How small can Am⁶⁷⁺ be?

Am⁶⁷⁺ (nickel-like americium) has 28 electrons and a fixed nucleus, with H = Σᵢ(−½∇ᵢ² − 95/rᵢ) + W (continuum, nonrelativistic, atomic units), where W sums 1/rᵢⱼ over 378 pairs. What do bounds on energies prove about ⟨Σrᵢ⟩, ⟨Σrᵢ²⟩ and ⟨Σ1/rᵢ²⟩ in an exact ground state, of energy E?

Bounds are rounded outwards (lower ones down, upper ones up), as are the two percentages that pin ⟨Σ1/rᵢ²⟩. The gap and percentages come from the printed numbers.

The Hartree–Fock determinant [Ar] 3d¹⁰ ¹S gives E ≤ −23674. So for an observable A and any number t, a lower bound L on H + tA gives, in the ground state, t⟨A⟩ ≥ L − E ≥ L + 23674. Smearing the 28 electrons to Gaussians of width s lowers their repulsion, and their difference from a screening charge (charges q shaped like exp(−r²/a²)) has a positive Coulomb energy. Dropping that square gives Onsager's inequality W ≥ Σᵢu(rᵢ) − D, with u(r) = maxₛ[Σq erf(r/√(a² + s²))/r − 1/(√(2π)s)] and D = ΣΣqq′/√(π(a² + a′²)). That leaves independent electrons, whose lowest levels we add up. At t = 0, (q, a) = (1.9, 0.016), (7.3, 0.049), (18.8, 0.13) gives D ≤ 3334.53 (the unrounded sum of self-energies near 90.0, 434, 1085 and cross terms near 304, 308, 1115). At a few radii, with one term for each Gaussian and the smeared electron's self-energy last, adding the terms as rounded:

r | best s | u(r) | screened charge 95 − ru
0.01 | 0.011 | 101 + 162 + 162 − 36 = 389 | 91.1
0.02 | 0.014 | 78 + 154 + 161 − 28 = 365 | 87.7
0.05 | 0.023 | 37.6 + 118.0 + 153.3 − 17.3 = 291.6 | 80.4
0.1 | 0.037 | 19.0 + 71.4 + 132.5 − 10.8 = 212.1 | 73.8
0.2 | 0.071 | 9.5 + 36.5 + 88.7 − 5.6 = 129.1 | 69.2

Lower bounds on the filled levels of −½∇² − 95/r + u are 1s² −4138.78, 2s² −858.09, 2p⁶ −838.85, 3s² −327.57, 3p⁶ −318.44, 3d¹⁰ −301.53, so E ≥ −20607.92 − 3334.53 ≥ −23943. That gap, 269 or 1.1% of the upper bound's size, gets divided by t, so t can't be small, while a large t distorts the atom.

The virial theorem puts the kinetic energy at T ≤ 23943. Hardy's inequality gives ⟨Σ1/rᵢ²⟩ ≤ 8T ≤ 191544. Filling oscillator shells, 2 × 1.5 + 6 × 2.5 + 12 × 3.5 + 8 × 4.5 = 96, gives ⟨Σrᵢ²⟩ ≥ 96²/2T ≥ 0.192. Filling hydrogenic ones gives ⟨Σ1/rᵢ⟩ ≤ 2√((2/2 + 8/8 + 18/18)T) ≤ 537, so ⟨Σrᵢ⟩ ≥ 28²/537 ≥ 1.45. Adding tA to the one-electron potential, and refitting the screening, gives, around the best t:

A | t | L | ⟨A⟩
Σ1/rᵢ² | −0.015 | −24700 | ≤ 68400
Σ1/rᵢ² | −0.03 | −25576 | ≤ 63400
Σ1/rᵢ² | −0.07 | −28889 | ≤ 74500
Σ1/rᵢ² | 0.02 | −23072 | ≥ 30100
Σ1/rᵢ² | 0.05 | −21982 | ≥ 33840
Σ1/rᵢ² | 0.1 | −20548 | ≥ 31260
Σrᵢ | 700 | −21935 | ≥ 2.48
Σrᵢ | 1500 | −19811 | ≥ 2.57
Σrᵢ | 3000 | −16129 | ≥ 2.51
Σrᵢ² | 2000 | −23146 | ≥ 0.264
Σrᵢ² | 5000 | −22128 | ≥ 0.309
Σrᵢ² | 10000 | −20669 | ≥ 0.300

With the term 5000r², (q, a) = (1.6, 0.015), (6.7, 0.044), (19.7, 0.11) gives D ≤ 3720.30 and, per electron, the lower bounds 1s² −4110.22, 2s² −814.48, 2p⁶ −800.00, 3d¹⁰ −212.99, 3p⁶ −204.16, 3s² −201.66, so H + tA ≥ −18407.58 − 3720.30 ≥ −22128. Hence ⟨Σrᵢ²⟩ ≥ (−22128 + 23674)/5000 ≥ 0.309.

With the term 1500r, (q, a) = (1.7, 0.015), (7.2, 0.045), (19.2, 0.11) gives D ≤ 3808.82 and, per electron, the lower bounds 1s² −4079.80, 2s² −738.14, 2p⁶ −731.83, 3d¹⁰ −114.66, 3p⁶ −104.52, 3s² −100.78, so H + tA ≥ −16002.14 − 3808.82 ≥ −19811. Hence ⟨Σrᵢ⟩ ≥ (−19811 + 23674)/1500 ≥ 2.57.

The term −0.03/r² lowers the effective l of s states to √(¼ − 0.06) − ½ = −0.064. Then (q, a) = (1.8, 0.015), (7.3, 0.046), (19, 0.13) gives D ≤ 3392.45 and, per electron, the lower bounds 1s² −4765.53, 2s² −924.90, 2p⁶ −856.76, 3s² −343.88, 3p⁶ −322.77, 3d¹⁰ −303.74, so H + tA ≥ −22183.20 − 3392.45 ≥ −25576. Hence ⟨Σ1/rᵢ²⟩ ≤ (−25576 + 23674)/(−0.03) ≤ 63400.

For comparison, per electron in the determinant's (not canonical) orbitals:

subshell | ⟨1/r²⟩ | ⟨r⟩ | ⟨r²⟩
1s | 17877 | 0.0159 | 0.000338
2s | 2044 | 0.0663 | 0.00514
2p | 682 | 0.0559 | 0.00377
3s | 508 | 0.161 | 0.0293
3p | 169 | 0.152 | 0.0266
3d | 98.8 | 0.131 | 0.0199
sum over all 28 | 46952 | 3.04 | 0.451

So ⟨Σ1/rᵢ²⟩, of which 1s supplies 76%, is pinned between 72% and 136% of the determinant's value. The bound on ⟨Σrᵢ⟩ reaches 85% (from T alone, 48%), and that on ⟨Σrᵢ²⟩, of which 3d supplies 44%, reaches 69% (from T alone, 43%). Neither gets an upper bound, since for t < 0 the energy is unbounded below.